Foreseeing from small pieces where a 2-RDM bound needs help: one C–H σ bond and one C≡N bond of protonated hydrogen cyanide with its C–H3 bond stretched to 2.30 Å

Protonated hydrogen cyanide (CH₂N⁺, SMILES C#[NH+]), with its C–H3 bond stretched from 1.07 to 2.30 Å. It lies along z. Bond lengths in Å: C–N 1.13. We keep 8 electrons in 8 localized RHF/cc-pVDZ orbitals, and freeze the other 6. Filled in the mean field: 1 = σ(C–N), 2 = σ(C–H3), 3 = πx(C–N), 4 = πy(C–N). Empty: 5 = σ*(C–H3), 6 = πx*(C–N), 7 = πy*(C–N), 8 = σ*(C–N).

H = Σ h_pq E_pq + ½ Σ (pq|rs)(E_pq E_rs − δ_qr E_ps), where E_pq = a_p†a_q + b_p†b_q, and a and b annihilate up and down electrons. Our bounds are for this finite model, defined by these rounded integrals, with h_pq = h_qp, (pq|rs) = (qp|rs) = (rs|pq) and all others zero. Repulsion integrals under 15 were replaced by their mean field. All energies are in millihartree.
h11 = −5429, h22 = −3441, h33 = −4174, h44 = −4174, h55 = −2314, h66 = −3772, h77 = −3772, h88 = −3559, h12 = −55, h15 = 160, h18 = 178, h25 = −633, h28 = −199, h36 = 98, h47 = 98, h58 = −59
(11|11) = 858, (11|22) = 382, (11|33) = 624, (11|44) = 624, (11|55) = 232, (11|66) = 572, (11|77) = 572, (11|88) = 766, (22|22) = 547, (22|33) = 345, (22|44) = 345, (22|55) = 389, (22|66) = 437, (22|77) = 437, (22|88) = 433, (33|33) = 566, (33|44) = 518, (33|55) = 215, (33|66) = 522, (33|77) = 486, (33|88) = 588, (44|44) = 566, (44|55) = 215, (44|66) = 486, (44|77) = 522, (44|88) = 588, (55|55) = 586, (55|66) = 260, (55|77) = 260, (55|88) = 258, (66|66) = 555, (66|77) = 510, (66|88) = 582, (77|77) = 555, (77|88) = 582, (88|88) = 747
(13|13) = 94, (14|14) = 94, (16|16) = 30, (17|17) = 30, (18|18) = 146, (23|23) = 17, (24|24) = 17, (25|25) = 112, (26|26) = 53, (27|27) = 53, (28|28) = 31, (34|34) = 24, (36|36) = 143, (38|38) = 36, (47|47) = 143, (48|48) = 36, (67|67) = 22, (68|68) = 49, (78|78) = 49
(11|12) = −30, (11|15) = −49, (11|18) = −68, (11|25) = 100, (11|28) = 57, (11|36) = −45, (11|47) = −45, (11|58) = 17, (22|18) = 61, (22|25) = 100, (22|28) = −48, (22|36) = 101, (22|47) = 101, (22|58) = −26, (33|15) = −28, (33|18) = −58, (33|25) = 83, (33|28) = 40, (33|36) = −67, (33|47) = −57, (44|15) = −28, (44|18) = −58, (44|25) = 83, (44|28) = 40, (44|36) = −57, (44|47) = −67, (55|15) = 18, (55|18) = 28, (55|25) = −91, (55|28) = −30, (55|36) = 49, (55|47) = 49, (55|58) = −19, (66|15) = −17, (66|25) = 114, (66|28) = 18, (77|15) = −17, (77|25) = 114, (77|28) = 18, (88|12) = −19, (88|15) = −38, (88|18) = −41, (88|25) = 116, (88|28) = 37, (88|36) = −18, (88|47) = −18
(12|18) = 26, (12|36) = 24, (12|47) = 24, (13|26) = 32, (13|68) = 60, (14|27) = 32, (14|78) = 60, (16|38) = 31, (17|48) = 31, (18|25) = 22, (18|28) = −21, (18|36) = 110, (18|47) = 110, (18|58) = −16, (23|26) = 28, (24|27) = 28, (25|36) = 34, (25|47) = 34, (26|56) = 25, (26|68) = 26, (27|57) = 25, (27|78) = 26, (28|36) = −21, (28|47) = −21, (34|67) = 18, (36|47) = 115

We want to raise a lower bound on the energy E of the lowest singlet. In a large molecule, trying every condition would be too slow. Can small pieces of it, as in the method of increments, tell us which to add? The variational 2-RDM (two-electron reduced density matrix) lower bound, or bootstrap, is a semidefinite program. Its unknowns are the one- and two-body moments (expectation values), and it minimizes ⟨H⟩ under conditions that the true state meets. The moments that it finds, the minimizer, need not be those of any state. They can be taken real, and averaged over spin rotations and the changes of orbitals' signs that leave H unchanged. We start with the sum rules ⟨N⟩ = 8, ⟨E_pq N⟩ = 8⟨E_pq⟩ and ⟨S²⟩ = 0, and with ⟨O†O⟩ ≥ 0 for every O that removes two electrons (the P condition), adds two (Q) or moves one (G). At each step we try several further conditions, and keep the cheapest that gains at least nine tenths as much as the best.

For orbital 1, say, α1 = a1†a1, β1 = b1†b1, α1′ = 1 − α1, n1 = E11, m1 = 2 − n1, S1 is its spin, and s1 and d1 project on single and double occupation. A configuration lists the number of electrons in each orbital. The upper bound comes from a trial state, here the lowest singlet eigenvector, at −21173.641. Its main configurations, with their weights rounded down, are 22220000 84.7%, 20222000 4.4%, 21221000 4.0%, 22110110 1.7%, 22020200 1.0%, 22200020 1.0%. Numbers are computed in floating point unless they are called proved. Proved bounds are rounded outwards. Unproved energies and gains can be off by 1 in their last digit, as we round them so that they add up. Working uses the printed numbers, an expectation value given without working uses the unrounded moments, and a 0 may be a small number rounded.

We group each empty orbital with the filled one with which it has the largest exchange integral (pq|pq), which gives {1,8}, {2,5}, {3,6} and {4,7}. A piece is a few of these groups, with the other orbitals frozen at their mean-field occupations. P, Q and G are exact for two electrons or two holes, so the error starts with pairs of groups. We compare them with the lowest singlet of each such piece that has two to four empty orbitals.
piece | filled orbitals | largest integral that excites both | gap
{1,2,5,8} | σ(C–N) and σ(C–H3) | (18|25) = 22 | 0.398
{1,3,6,8} | σ(C–N) and πx(C–N) | (18|36) = 110 | 0.638
{1,4,7,8} | σ(C–N) and πy(C–N) | (18|47) = 110 | 0.638
{2,3,5,6} | σ(C–H3) and πx(C–N) | (25|36) = 34 | 4.271
{2,4,5,7} | σ(C–H3) and πy(C–N) | (25|47) = 34 | 4.271
{3,4,6,7} | πx(C–N) and πy(C–N) | (36|47) = 115 | 2.166
If these errors simply added, the whole bound's would be 12.382.

Step 1. P, Q and G give −21195.018, which leaves a gap of 21.377. We show a few of the moments, rounded, in units of 10⁻⁴. We mostly pick ones that differ a lot from the trial state's, or that a test below depends on.
moment | meaning | trial state | minimizer
d5 | σ*(C–H3) doubly occupied | 485 | 547
d6 | πx*(C–N) doubly occupied | 152 | 285
m2m3 | holes in σ(C–H3) times holes in πx(C–N) | 129 | 812
m2m4 | holes in σ(C–H3) times holes in πy(C–N) | 129 | 812
m2n5 | holes in σ(C–H3) times electrons in σ*(C–H3) | 2417 | 2902
S6·S7 | spin correlation of πx*(C–N) and πy*(C–N) | −9 | 107
E73E64 | electrons from πx(C–N) to πy*(C–N) and from πy(C–N) to πx*(C–N) | 1293 | 2080
Against the trial state, the minimizer changes the terms of H that move no electrons by +26.21. Among the others, it saves most on moving two electrons from πx(C–N) and πy(C–N) to πx*(C–N) and πy*(C–N) (−6.77), then an electron from σ(C–H3) to σ*(C–H3) (−5.63), then a pair from πx(C–N) to πx*(C–N) (−5.63).
With K = n5 + n6 + n7 + n8 electrons excited, ⟨K(K − 1)⟩/⟨K⟩ would be 1 for double excitations alone. It is 1.04 in the trial state and 2.00 in the minimizer, whose excitations come in larger bunches.

To find the numbered tests, we scan thousands of simple inequalities at the minimizer, and pick a few that it breaks, favouring short ones with a large estimated gain.

(1) X = α5 + β5 − α2′ takes integer values, so X(X − 1) ≥ 0.
⟨½X(X − 1)⟩ = ⟨α2′ − α2′α5 − α2′β5 + α5β5⟩ = 869 − 853 − 597 + 547 = −34, which is impossible. The trial state gives 31.

(2) W = S3·S6 − S6·S7 vanishes unless πx*(C–N) has an unpaired electron. If only orbital 3 has one too, W ≥ −¾, and if only 7 has, W ≥ −¼. If both have, W is 0 in the quartet and ±½√3 in the doublets. So, rounding down, W ≥ −⅞ s6.
⟨⅞ s6 + S3·S6 − S6·S7⟩ = ⅞(214) + (−179) − 107 ≈ −99, which is impossible. The trial state gives 59.

Erdahl's T1 condition is ⟨O†O + OO†⟩ ≥ 0 for any sum O of products of three annihilators. The three-body terms cancel. T2 is like T1, but for products of a creator followed by two annihilators. Braces limit O to some orbitals. Doublet or quartet limits O to that spin.
A condition's cost is its number of Lagrange multipliers: one for an equation or inequality, and r(r + 1)/2 for each spin block with r rows, which makes 6304 for P, Q and G. Its gain is the rise in the bound when we add it and solve again. Its gain in its piece is defined in the same way, for the piece made of its own orbitals, with the conditions kept so far that lie there.
condition | cost | gain in its piece | gain
T1 on {1,2,5,8} | 220 | 0.393 | 1.338
T1 on {2,3,5,6} | 220 | 4.143 | 3.473
T1 on {2,4,5,7} | 220 | 4.143 | 3.473
quartet T2 on {1,3,6,8} | 300 | 0.517 | 0.668
quartet T2 on {1,4,7,8} | 300 | 0.517 | 0.668
quartet T2 on {3,4,6,7} | 300 | 0.151 | 1.909
We keep T1 on {2,3,5,6}, and the gap falls to 17.904.

Step 2.
moment | meaning | trial state | minimizer
d8 | σ*(C–N) doubly occupied | 19 | 56
m2m4 | holes in σ(C–H3) times holes in πy(C–N) | 129 | 726
m2n7 | holes in σ(C–H3) times electrons in πy*(C–N) | 179 | 867
S5·S8 | spin correlation of σ*(C–H3) and σ*(C–N) | −1 | 24
E73E64 | electrons from πx(C–N) to πy*(C–N) and from πy(C–N) to πx*(C–N) | 1293 | 2201
⟨K(K − 1)⟩/⟨K⟩ is 1.69, against 1.04 in the trial state.

The negative eigenvalues of the whole T1 matrix, over spin orbitals, add up to −4148 in those units, with most weight on products of the orbitals 257 (7%), 247 (5%), 348 (4%) and 256 (4%). Those of T2 add up to −18783, led by 2†25 (2%), 7†47 (2%), 5†47 (2%) and 2†47 (2%).

(3) The spin of σ*(C–H3) can couple to σ*(C–N) only while that holds one electron, and S5·S8 is −¾ in a singlet and ¼ in a triplet. So S5·S8 ≤ ¼ s8.
⟨¼ s8 − S5·S8⟩ = ¼(49) − 24 = −11.75, which is impossible. The trial state gives 22.5.

(4) The spin of σ*(C–N) can't pair fully with σ(C–N), πx*(C–N) and πy*(C–N) at once. They have spin j ≤ 3/2, and its product with a spin ½ is at least −(j + 1)/2. So S8·(S1 + S6 + S7) ≥ −(5/4) s8.
⟨(5/4) s8 + S1·S8 + S6·S8 + S7·S8⟩ = (5/4)(49) + (−32) + (−32) + (−27) = −29.75, which is impossible. The trial state gives 29.2.

T2′ extends T2 by letting each of its two squares add its own single annihilators, on any of the same orbitals, to O.
condition | cost | gain in its piece | gain
T1 on {1,4,7,8} | 220 | 0.517 | 0.184
T1 on {2,4,5,7} | 220 | 4.143 | 2.398
T1 on {3,4,6,7} | 220 | 0.151 | 0.351
quartet T2 on {1,2,5,8} | 300 | 0.393 | 0.967
T1 on {1,2,4,5,7,8} | 2695 | 6.791 | 5.806
T2′ on {1,3,6,8} | 2928 | 0.638 | 0.791
T2′ on {2,3,5,6} | 2928 | 0.115 | 0.507
T2′ on {2,4,5,7} | 2928 | 4.258 | 2.640
We keep T1 on {1,2,4,5,7,8}, and the gap falls to 12.098.

Step 3.
moment | meaning | trial state | minimizer
m1n6 | holes in σ(C–N) times electrons in πx*(C–N) | 55 | 142
m2n6 | holes in σ(C–H3) times electrons in πx*(C–N) | 179 | 486
S1·S6 | spin correlation of σ(C–N) and πx*(C–N) | 10 | 25
S6·S7 | spin correlation of πx*(C–N) and πy*(C–N) | −9 | 71
E73E64 | electrons from πx(C–N) to πy*(C–N) and from πy(C–N) to πx*(C–N) | 1293 | 1974
⟨K(K − 1)⟩/⟨K⟩ is 1.42, against 1.04 in the trial state.

(5) This tests the spins and occupations of σ(C–N), πx*(C–N) and σ*(C–N) with the T1 operators u = a1b6a8 and v = b1a6a8, writing (u,v) for ⟨u†v + vu†⟩.
(u,u) = ⟨α1β6α8 + α1′β6′α8′⟩ = ⟨α1′ − α1′β6 − α1′α8 + β6α8⟩ = 73 − 44 − 61 + 33 = 1
(v,v) = ⟨β1α6α8 + β1′α6′α8′⟩ = ⟨β1′ − β1′α6 − β1′α8 + α6α8⟩ = 73 − 44 − 37 + 14 = 6
(u,v) = ⟨−a1†b6†b1a6⟩ = 17
For O = u − v, (O,O) = 1 + 6 − 2(17) = −27, which is impossible. The trial state gives 35.

We can ask that a few orbitals have a positive reduced density matrix, with only the electron numbers and spins that the other orbitals can complete. Its higher moments are new unknowns, shared with any other condition on those orbitals.
From here on, if no candidate gains much, we also try T2′ on one or two pieces of three groups, which we pick by an estimate on the whole molecule.
condition | cost | gain in its piece | gain
T1 on {1,3,6,8} | 220 | 0.517 | 0.277
quartet T2 on {1,2,5,8} | 300 | 0.393 | 0.121
quartet T2 on {1,4,7,8} | 300 | 0.517 | 0.260
density matrix of {2,3,5,6} | 945 | 0.128 | 1.031
density matrix of {2,4,5,7} | 945 | 4.271 | 0.157
density matrix of {3,4,6,7} | 945 | 2.166 | 1.003
T1 on {2,3,4,5,6,7} | 2695 | 4.889 | 1.403
T2′ on {2,4,5,7} | 2928 | 4.258 | 0.041
quartet T2 on {1,3,4,6,7,8} | 4095 | 2.556 | 1.575
T2′ on {1,2,3,5,6,8} | 30201 | 4.590 | 4.026
T2′ on {1,3,4,6,7,8} | 30201 | 5.082 | 2.739
The last addition has cut the gain of T2′ on {2,4,5,7} from 2.640 to 0.041. We keep T2′ on {1,2,3,5,6,8}, and the gap falls to 8.072.

Step 4.
moment | meaning | trial state | minimizer
S4·S6 | spin correlation of πy(C–N) and πx*(C–N) | 8 | −52
S5·S7 | spin correlation of σ*(C–H3) and πy*(C–N) | −13 | −53
S6·S7 | spin correlation of πx*(C–N) and πy*(C–N) | −9 | 53
E71E84 | electrons from σ(C–N) to πy*(C–N) and from πy(C–N) to σ*(C–N) | 49 | −123
E73E64 | electrons from πx(C–N) to πy*(C–N) and from πy(C–N) to πx*(C–N) | 1293 | 1843
Against the trial state, the minimizer changes the terms of H that move no electrons by +11.84. Among the others, it saves most on moving two electrons from πx(C–N) and πy(C–N) to πx*(C–N) and πy*(C–N) (−5.81), then two electrons from σ(C–N) and πy(C–N) to πy*(C–N) and σ*(C–N) (−2.94), then a pair from σ(C–H3) to πy*(C–N) (−2.29).

The negative eigenvalues of T1 add up to −572, led by 348 (10%), 347 (7%), 255 (6%) and 225 (5%). Those of T2 add up to −2998, led by 7†47 (4%), 6†37 (3%), 7†67 (3%) and 2†47 (3%).

condition | cost | gain in its piece | gain
T1 on {1,3,6,8} | 220 | 0.517 | 0.000
quartet T2 on {2,3,5,6} | 300 | 0.000 | 0.000
density matrix of {1,2,5,8} | 945 | 0.398 | 0.071
T1 on {1,2,3,5,6,8} | 2695 | 0.004 | 0.015
T2′ on {1,4,7,8} | 2928 | 0.638 | 0.063
T2′ on {2,4,5,7} | 2928 | 4.258 | 0.300
T2′ on {3,4,6,7} | 2928 | 1.476 | 0.305
T2′ on {1,2,4,5,7,8} | 30201 | 1.227 | 1.439
T2′ on {1,3,4,6,7,8} | 30201 | 5.082 | 1.054
T2′ on {2,3,4,5,6,7} | 30201 | 7.314 | 1.180
The last addition has raised the gain of T2′ on {2,4,5,7} from 0.041 to 0.300. We keep T2′ on {1,2,4,5,7,8}, and the gap falls to 6.633.

At two of the four steps, a condition with the largest gain in its piece also gained most in the whole. These four additions cost 63317. Leaving out each addition in turn would lose 0.000, 0.011, 2.494 and 1.439. So T1 on {2,3,5,6} could now be dropped. For comparison, P, Q and G would leave 6.724 with all of T1 at a cost of 15792, or 1.054 with all of T2′ at a cost of 164856.

For the conditions that we kept, the Lagrange multipliers write H as a constant plus terms with nonnegative expectation values (a sum-of-squares certificate, too long to print). Rounding them and the trial state, checking in exact arithmetic and rounding the result outwards proves −21180.275 ≤ E ≤ −21173.641.
Evaluating the certificate in the trial state shows where the remaining gap is, rounded so as to add up: 0.318 in P, 0.429 in Q, 2.478 in G, 0.084 in T1 on {1,2,4,5,7,8}, 1.702 in T2′ on {1,2,3,5,6,8} and 1.622 in T2′ on {1,2,4,5,7,8}. The other condition has under 0.001.